A particle in a floor plan of ten rectangles

· A · · ·
B C D E F
G H · · ·
I · · · ·
J · · · ·

The columns are 2, 2, 1, 4 and 1 wide, and the rows, from the top, 1, 3, 1, 1 and 2 high. Bound the lowest eigenvalue λ of the continuum −∇² in the lettered region, with ψ = 0 on its walls. How is the kinetic energy shared between the directions?

Bounds, including the ranges in percent, are rounded outwards (lower ones down, upper ones up). Gaps and those ranges come from the printed bounds.

Enlarging the region lowers λ, so the enclosing 10×8 box gives λ ≥ π²(1/100 + 1/64) ≥ 0.2529. Rounding it into a disc of the same area 42 also lowers it (Faber–Krahn), so λ ≥ 2.4048²π/42 ≥ 0.4325. Along a wall-to-wall chord of length ℓ, the kinetic energy is at least π²/ℓ² per unit probability. Summed over the axis-parallel chords through a point, 1/ℓ² is 1/100 + 1/49 = 149/4900 in B; 1/100 + 1/25 = 1/20 in C; 1/49 + 1/16 = 65/784 in G; 1/25 + 1/16 = 41/400 in H; 1/100 + 1/9 = 109/900 in D, E and F; 1/49 + 1/4 = 53/196 in I and J; and no less in A. So λ ≥ 149π²/4900 ≥ 0.3001.

The inscribed 10×3 rectangle BCDEF gives λ ≤ 109π²/900 ≤ 1.196. A better trial state mixes the normalized ground states of four rectangles, each extended by zero: u₁ on BCDEF (10×3, level 1.196), u₂ on BCGH (4×4, level 1.234), u₃ on BGIJ (2×7, level 2.669) and u₄ on ACH (2×5, level 2.863). Where they overlap, (∫uᵢuⱼ, ∫∇uᵢ·∇uⱼ) is (0.406, 0.291) for u₁u₂; (0.0867, 0.0261) for u₁u₃; (0.413, 0.204) for u₁u₄; (0.418, 0.343) for u₂u₃; (0.558, 0.565) for u₂u₄. These are rounded to the safe side, and ψ = 10u₁ + 8u₂ + u₃ + u₄ has ∫ψ² ≥ 256.57 and ∫|∇ψ|² ≤ 269.798, so λ ≤ 1.052.

Hersch's method gives each shared edge its own number p, and adds p∫ψ² over that edge to the energy on one side and −p∫ψ² on the other, which changes nothing in total. Each rectangle then separates into intervals with these Robin coefficients at their ends (∞ at walls), and λ is at least the lowest rectangle's level. The table gives each interval's two coefficients and its ground state, with rounded constants and coordinates measured within the rectangle, and adds up the exact levels, each rounded down.

rectangle | x ends: ground state | y ends: ground state | level ≥
A | (∞, ∞): sin(πx/2) | (−1.5, ∞): sinh(1.29(1−y)) | 2.467 − 1.659 = 0.808
B | (∞, −0.3): sin(0.526x) | (0.5, ∞): sin(0.725(3−y)) | 0.277 + 0.525 = 0.802
C | (0.3, 0.5): cos(0.588x − 0.47) | (0.8, 1.5): sin(0.673(3−y) + 0.42) | 0.345 + 0.453 = 0.798
D | (−0.5, 0.5): exp(−0.5x) | (∞, ∞): sin(πy/3) | −0.250 + 1.096 = 0.846
E | (−0.5, 1): sinh(0.493(4−x) + 0.54) | (∞, ∞): sin(πy/3) | −0.244 + 1.096 = 0.852
F | (−1, ∞): (1−x) | (∞, ∞): sin(πy/3) | 1.096
G | (∞, 0.2): sin(0.895x) | (1.2, −0.5): sin(0.285y + 0.23) | 0.801 + 0.080 = 0.881
H | (−0.2, ∞): sin(0.632(2−x)) | (∞, −0.8): sin(0.759y) | 0.399 + 0.576 = 0.975
I | (∞, ∞): sin(πx/2) | (1.3, −1.2): sinh(1.19y + 1.6) | 2.467 − 1.417 = 1.050
J | (∞, ∞): sin(πx/2) | (∞, −1.3): sinh(1.28y) | 2.467 − 1.651 = 0.816

Hence λ ≥ 0.798, set by C. Subdividing tightens this. Each row below uses the optimal p on its grid for the lower bound, and Rayleigh–Ritz with piecewise biquadratic functions for the upper one. Graded parts grow as 1:3:5:… from both ends.

parts per side | numbers p | functions | lower | upper | gap/upper | time
1 | 10 | 21 | 0.819 | 0.909 | 9.9% | 7 ms
2 equal | 60 | 121 | 0.838 | 0.899 | 6.8% | 10 ms
4 equal | 280 | 561 | 0.862 | 0.892 | 3.4% | 30 ms
8 equal | 1200 | 2401 | 0.876 | 0.890 | 1.6% | 80 ms
8 graded | 1200 | 2401 | 0.8820 | 0.8883 | 0.71% | 80 ms
16 graded | 4960 | 9921 | 0.8861 | 0.8881 | 0.23% | 0.6 s

The certificate's 0.798 closes 80% of the gap between Faber–Krahn's 0.4325 and the upper bound 0.8881.

Let T be the ground state's kinetic energy along the x axis. Multiplying that term by t is the same as dividing lengths along the axis by √t, and the new level is at most 0.8881 + (t − 1)T.

t | lower | upper | hence
0.25 | 0.5534 | 0.5554 | T ≤ 0.447
0.64 | 0.7582 | 0.7610 | T ≤ 0.361
0.81 | 0.8227 | 0.8257 | T ≤ 0.345
1.21 | 0.9441 | 0.9473 | T ≥ 0.266
1.44 | 0.9996 | 1.0029 | T ≥ 0.253
4 | 1.3763 | 1.3791 | T ≥ 0.162

With 0.8861 ≤ λ ≤ 0.8881, T is 29% to 39% of λ along x (the best trial state has 34.3%).